Order of two Bloch levels at Z in an orthorhombic lattice with space group P2₁2₁2

A particle in the infinite continuum has H = −∇² + V, with

V = 0.6 C₁ + 0.6 C₂ − 0.6 C₃ + 0.8 C₄
C₁ = cos z
C₂ = cos x cos y
C₃ = cos y sin z
C₄ = sin x sin y sin z

The coordinates are the phases bᵢ·r of the cell's reciprocal basis, so ∇² = ∂x² + 0.75∂y² + 1.25∂z², with energies in units of ħ²b₁²/2m. Reciprocal vectors G = (h, j, l) have integer entries, and |G|² = h² + 0.75j² + 1.25l².

At Bloch vector k = (0, 0, 1/2), sector A is even under (x, y, z) → (−x, −y, z) and (−x + π, y + π, −z). Sector B is even under (−x, −y, z), and odd under (−x + π, y + π, −z). Bound their lowest levels, E_A and E_B, and Δ = E_B − E_A.

Bounds are rounded outwards (lower ones down, upper ones up). Percentages, and bounds on Δ for this V, come from the printed numbers.

Term by term V ≥ −(0.6×1 + 0.6×1 + 0.6×1 + 0.8×1) = −2.6, and subdividing the cell proves V ≥ v = −1.45.

Sector A has symmetrized waves of kinetic energy 0.3125, 1.0625, 1.3125, …, of which 13 are needed.

function | kinetic energy t | mean square
f₁ = cos(z/2) | 0.3125 | 1/2
f₂ = cos y sin(z/2) | 1.0625 | 1/4
f₃ = cos x sin(z/2) | 1.3125 | 1/4
f₄ = cos x cos y cos(z/2) | 2.0625 | 1/8
f₅ = sin x sin y sin(z/2) | 2.0625 | 1/8
f₆ = cos(3z/2) | 2.8125 | 1/2
f₇ = cos 2y cos(z/2) | 3.3125 | 1/4
f₈ = cos y sin(3z/2) | 3.5625 | 1/4
f₉ = sin x sin 2y cos(z/2) | 4.3125 | 1/8
f₁₀ = cos x cos 2y sin(z/2) | 4.3125 | 1/8
f₁₁ = sin x sin y sin(3z/2) | 4.5625 | 1/8
f₁₂ = cos 2y cos(3z/2) | 5.8125 | 1/4
f₁₃ = sin x sin 2y cos(3z/2) | 6.8125 | 1/8

C₁f₁ = (1/2) f₁ + (1/2) f₆
C₂f₁ = f₄
C₃f₁ = (1/2) f₂ + (1/2) f₈
C₄f₁ = (1/2) f₅ + (1/2) f₁₁
Vf₁ = 0.3 f₁ − 0.3 f₂ + 0.6 f₄ + 0.4 f₅ + 0.3 f₆ − 0.3 f₈ + 0.4 f₁₁
C₁f₂ = −(1/2) f₂ + (1/2) f₈
C₂f₂ = (1/2) f₃ + (1/2) f₁₀
C₃f₂ = (1/4) f₁ − (1/4) f₆ + (1/4) f₇ − (1/4) f₁₂
C₄f₂ = (1/4) f₉ − (1/4) f₁₃
Vf₂ = −0.15 f₁ − 0.3 f₂ + 0.3 f₃ + 0.15 f₆ − 0.15 f₇ + 0.3 f₈ + 0.2 f₉ + 0.3 f₁₀ + 0.15 f₁₂ − 0.2 f₁₃

So f₁ has energy θ = 0.3125 + 0.3 = 0.6125, and squared couplings (after normalization) w₂ = 0.3²/2 = 0.045, w₄ = 0.6²/4 = 0.09, w₅ = 0.4²/4 = 0.04, w₆ = 0.3² = 0.09, w₈ = 0.3²/2 = 0.045 and w₁₁ = 0.4²/4 = 0.04. Orthogonal to f₁ and f₂, H ≥ t + v ≥ 1.3125 − 1.45 = −0.1375. So E = −0.25 is a lower bound if the Schur complement of H − E on f₁ and f₂ is nonnegative. Each other function lowers that by at most the product of its couplings over t + v − E, which leaves 1/2 × [[a, b], [b, c]], with
a = 0.8625 − 0.13/0.8625 − 0.09/1.6125 − 0.045/2.3625 − 0.04/3.3625 ≥ 0.625
c = 0.50625 − 0.045/0.1125 − 0.0225/1.6125 − 0.01125/2.1125 − 0.045/2.3625 − 0.0325/3.1125 − 0.01125/4.6125 − 0.01/5.6125 ≥ 0.053
|b| = |−0.15 − 0.045/1.6125 + 0.045/2.3625| ≤ 0.159
As a > 0 and ac ≥ b², E_A ≥ −0.25. From above, f₁ + u f₂ has energy (0.6125 − 0.3 u + 0.38125 u²)/(1 + 0.5 u²), and u = 1 gives E_A ≤ 0.47.

Sector B starts at t = 0.3125, 1.0625, 1.3125, …, of which 13 are needed.

function | t | mean square
g₁ = sin(z/2) | 0.3125 | 1/2
g₂ = cos y cos(z/2) | 1.0625 | 1/4
g₃ = cos x cos(z/2) | 1.3125 | 1/4
g₄ = sin x sin y cos(z/2) | 2.0625 | 1/8
g₅ = cos x cos y sin(z/2) | 2.0625 | 1/8
g₆ = sin(3z/2) | 2.8125 | 1/2
g₇ = cos 2y sin(z/2) | 3.3125 | 1/4
g₈ = cos y cos(3z/2) | 3.5625 | 1/4
g₉ = cos x cos 2y cos(z/2) | 4.3125 | 1/8
g₁₀ = sin x sin 2y sin(z/2) | 4.3125 | 1/8
g₁₁ = sin x sin y cos(3z/2) | 4.5625 | 1/8
g₁₂ = cos 2y sin(3z/2) | 5.8125 | 1/4
g₁₃ = sin x sin 2y sin(3z/2) | 6.8125 | 1/8

C₁g₁ = −(1/2) g₁ + (1/2) g₆
C₂g₁ = g₅
C₃g₁ = (1/2) g₂ − (1/2) g₈
C₄g₁ = (1/2) g₄ − (1/2) g₁₁
Vg₁ = −0.3 g₁ − 0.3 g₂ + 0.4 g₄ + 0.6 g₅ + 0.3 g₆ + 0.3 g₈ − 0.4 g₁₁
C₁g₂ = (1/2) g₂ + (1/2) g₈
C₂g₂ = (1/2) g₃ + (1/2) g₉
C₃g₂ = (1/4) g₁ + (1/4) g₆ + (1/4) g₇ + (1/4) g₁₂
C₄g₂ = (1/4) g₁₀ + (1/4) g₁₃
Vg₂ = −0.15 g₁ + 0.3 g₂ + 0.3 g₃ − 0.15 g₆ − 0.15 g₇ + 0.3 g₈ + 0.3 g₉ + 0.2 g₁₀ − 0.15 g₁₂ + 0.2 g₁₃

Here θ = 0.3125 − 0.3 = 0.0125, and w₂ = 0.3²/2 = 0.045, w₄ = 0.4²/4 = 0.04, w₅ = 0.6²/4 = 0.09, w₆ = 0.3² = 0.09, w₈ = 0.3²/2 = 0.045 and w₁₁ = 0.4²/4 = 0.04. Keeping g₁ and g₂, with E = −0.269 below 1.3125 − 1.45:
a = 0.2815 − 0.13/0.8815 − 0.09/1.6315 − 0.045/2.3815 − 0.04/3.3815 ≥ 0.0481
c = 0.81575 − 0.045/0.1315 − 0.0225/1.6315 − 0.01125/2.1315 − 0.045/2.3815 − 0.0325/3.1315 − 0.01125/4.6315 − 0.01/5.6315 ≥ 0.4209
|b| = |−0.15 + 0.045/1.6315 − 0.045/2.3815| ≤ 0.1414
As a > 0 and ac ≥ b², E_B ≥ −0.269. From above, g₁ + u g₂ has energy (0.0125 − 0.3 u + 0.68125 u²)/(1 + 0.5 u²), and u = 0.22 gives E_B ≤ −0.020.

So far −0.739 ≤ Δ ≤ 0.23, which leaves the order open. Now let P project on a sector's n functions of least kinetic energy, listed above or not. Ritz's upper bound ignores the rest. Schur's lower bound keeps the couplings to them, but lowers V to −1.45 among them. Aronszajn's lowers W = V + 1.45 ≥ 0 to WP(PWP)⁻¹PW, and also bounds the second level, which Temple's inequality needs.

sector | n | Ritz (upper) | Schur | Aronszajn | Temple | (upper − best lower)/splitting | time
A | 1 | 0.62 | −0.45 | −0.41 | no bound | 252% | 4 ms
A | 3 | 0.41 | 0.07 | 0.13 | −2.00 | 68% | 5 ms
A | 7 | 0.294 | 0.259 | 0.262 | 0.005 | 7.8% | 5 ms
A | 16 | 0.2743 | 0.2683 | 0.2686 | 0.1976 | 1.4% | 6 ms
A | 36 | 0.269669 | 0.269593 | 0.269595 | 0.267766 | 0.018% | 8 ms
A | 81 | 0.26960328 | 0.26960269 | 0.26960270 | 0.26957739 | 0.00014% | 30 ms
B | 1 | 0.02 | −0.52 | −0.47 | no bound | 120% | 11 ms
B | 3 | −0.02 | −0.26 | −0.22 | −0.52 | 49% | 11 ms
B | 7 | −0.108 | −0.156 | −0.152 | −0.217 | 11% | 10 ms
B | 16 | −0.1387 | −0.1402 | −0.1401 | −0.1459 | 0.34% | 10 ms
B | 36 | −0.139846 | −0.139898 | −0.139897 | −0.140294 | 0.012% | 17 ms
B | 81 | −0.13989177 | −0.13989215 | −0.13989214 | −0.13989720 | 9.0×10⁻⁵% | 21 ms

Hence −0.40949542 ≤ Δ ≤ −0.40949447, and B is lower. Among all the levels at this k (uncertified), E_A is band 2 and E_B is band 1.

First-order perturbation theory gives Δ = −0.6. Second order gives 0.6125 − 0.045/0.75 − 0.13/1.75 − 0.09/2.5 − 0.045/3.25 − 0.04/4.25 ≈ 0.419 for A, which is provably too high, by about 36% of |Δ|. For B it gives 0.0125 − 0.045/0.75 − 0.13/1.75 − 0.09/2.5 − 0.045/3.25 − 0.04/4.25 ≈ −0.181, which is provably too low, by about 10% of |Δ|.

With λV in place of V, second order predicts Δ ≈ −0.6 λ.

λ | predicted | certified Δ
−1 | 0.600 | [0.409, 0.410]
0.25 | −0.150 | [−0.148, −0.147]
0.5 | −0.300 | [−0.281, −0.280]
1 | −0.600 | [−0.410, −0.409]
2 | −1.20 | [−0.313, −0.312]
4 | −2.40 | [−0.137, −0.136]